How low can the lattice energy of rigid-ion CaZn₂N₂ be, over all crystal structures?

Ions are modelled as classical hard spheres with central point charges: Ca²⁺ of radius 1 Å, Zn²⁺ of radius 0.6 Å and N³⁻ of radius 1.45 Å. Two ions that don't overlap have the energy Z_i Z_j/r, with r in Å, so the unit is e²/(4πε₀ Å), about 14.4 eV. The radii only define a model, which needn't reproduce a real compound. Bound E₀, the infimum of the Ewald energy per formula unit over all periodic arrangements with the composition CaZn₂N₂, at any density and with any cell.

Bounds are rounded outwards (lower ones down, upper ones up), and the separate crystals' energies up. Gaps come from the printed bounds, as does the final percentage saved, which is rounded up.

Onsager spreads each charge over its ion's surface. By Newton's theorem no pair energy changes, and the total with the self-energies Z²/(2R) is a nonnegative field energy. So E₀ ≥ −(4/1 + 8/0.6 + 18/1.45)/2 ≈ −(4 + 13.3333 + 12.4138)/2 ≥ −14.88. Shells of like sign may overlap, since that only lowers their repulsion. So the cations' shells can grow by δ if the anions' shrink by δ. The best δ solves 4/(1 + δ)² + 8/(0.6 + δ)² = 18/(1.45 − δ)², and δ = 0.27 gives E₀ ≥ −(4/1.27 + 8/0.87 + 18/1.18)/2 ≈ −(3.1496 + 9.1954 + 15.2542)/2 ≥ −13.80.

The contact distances are Ca–Ca 2, Ca–Zn 1.6, Ca–N 2.45, Zn–Zn 1.2, Zn–N 2.05, N–N 2.9, and the radius ratios are 0.69 and 0.41. Each structure type (or its antitype) below has its free parameters tuned within a range and is shrunk until ions touch. Only the nearest shells are listed.
type | N around Ca | N around Zn | touching, to 0.5% | volume (Å³) | E, at most
La₂O₂S (c/a = 1.57) | 6 at 2.45, 6 at 4.23 | 4 at 2.05, 1 at 3.35 | Ca–N, Zn–N | 55.7 | −11.755
The first is P-3m1 with a = 3.449 and c/a = 1.567, N at (1/3, 2/3, 0.265), Zn at (1/3, 2/3, 0.645), Ca at (0, 0, 0). Separate crystals, (1/3) Ca₃N₂ (corundum type, −10.215 each) + (2/3) Zn₃N₂ (corundum type, −12.201 each), give −11.539.
The La₂O₂S type lies 2.045 above the better smearing bound. No shells overlap in it, so all of that is field energy.

More generally, replace each pair energy by a smooth h_ij(r) that is no larger beyond contact. If the matrix of Fourier transforms ĥ_ij(k) is positive semidefinite, the sum of h over all pairs and self-pairs is a sum of squares over k, so E₀ ≥ −[h_CaCa(0) + 2h_ZnZn(0) + 2h_NN(0)]/2. A semidefinite program takes h_ij as a Gaussian-smoothed pair energy plus a polynomial in r² times a Gaussian, and interval arithmetic verifies it. Its dual is the relaxed optimum, a set of neighbour shells (uncertified, and counted only above 0.02 neighbours) that no crystal need have. Gaps are relative to the best lattice energy found.
method | N touching Ca | N touching Zn | h_CaCa(0), h_ZnZn(0), h_NN(0) | lower bound | gap | seconds (per Gaussian width)
ionic radii | – | – | 4.000, 6.667, 6.207 | −14.88 | 27% | –
shifted radii | – | – | 3.150, 4.598, 7.627 | −13.80 | 17% | –
degree 3 | 4.96 | 7.6 | 2.869, 4.001, 7.198 | −12.634 | 7.5% | 1.5
degree 7 | 4.73 | 6.84 | 2.787, 4.023, 6.951 | −12.368 | 5.2% | 1.8
degree 15 | 4.69 | 6.73 | 2.779, 4.030, 6.922 | −12.342 | 5.0% | 4.4
degree 23 | 4.7 | 6.73 | 2.779, 4.029, 6.923 | −12.342 | 5.0% | 8.6
So −12.342 ≤ E₀ ≤ −11.755.

nearest shells | relaxed optimum | La₂O₂S type
Ca around Ca | 8.11 at 5.45, 5.83 at 6.39 | 6 at 3.45, 2 at 5.41
Zn around Ca | 6.43 at 2.81, 11.6 at 4.11 | 6 at 2.77, 6 at 4.01
N around Ca | 4.7 at 2.45, 12.2 at 4.42 | 6 at 2.45, 6 at 4.23
Zn around Zn | 7.32 at 2.31, 14.4 at 3.62 | 3 at 2.53, 6 at 3.45
N around Zn | 6.73 at 2.05, 17.9 at 3.92 | 4 at 2.05, 1 at 3.35
N around N | 11.5 at 3.01, 8.19 at 4.29 | 3 at 3.23, 6 at 3.45
Without the hard cores between like charges, the gap grows by less than a hundredth of itself.

So forming CaZn₂N₂ from the separate crystals above can save at most 7.0% of their lattice energy.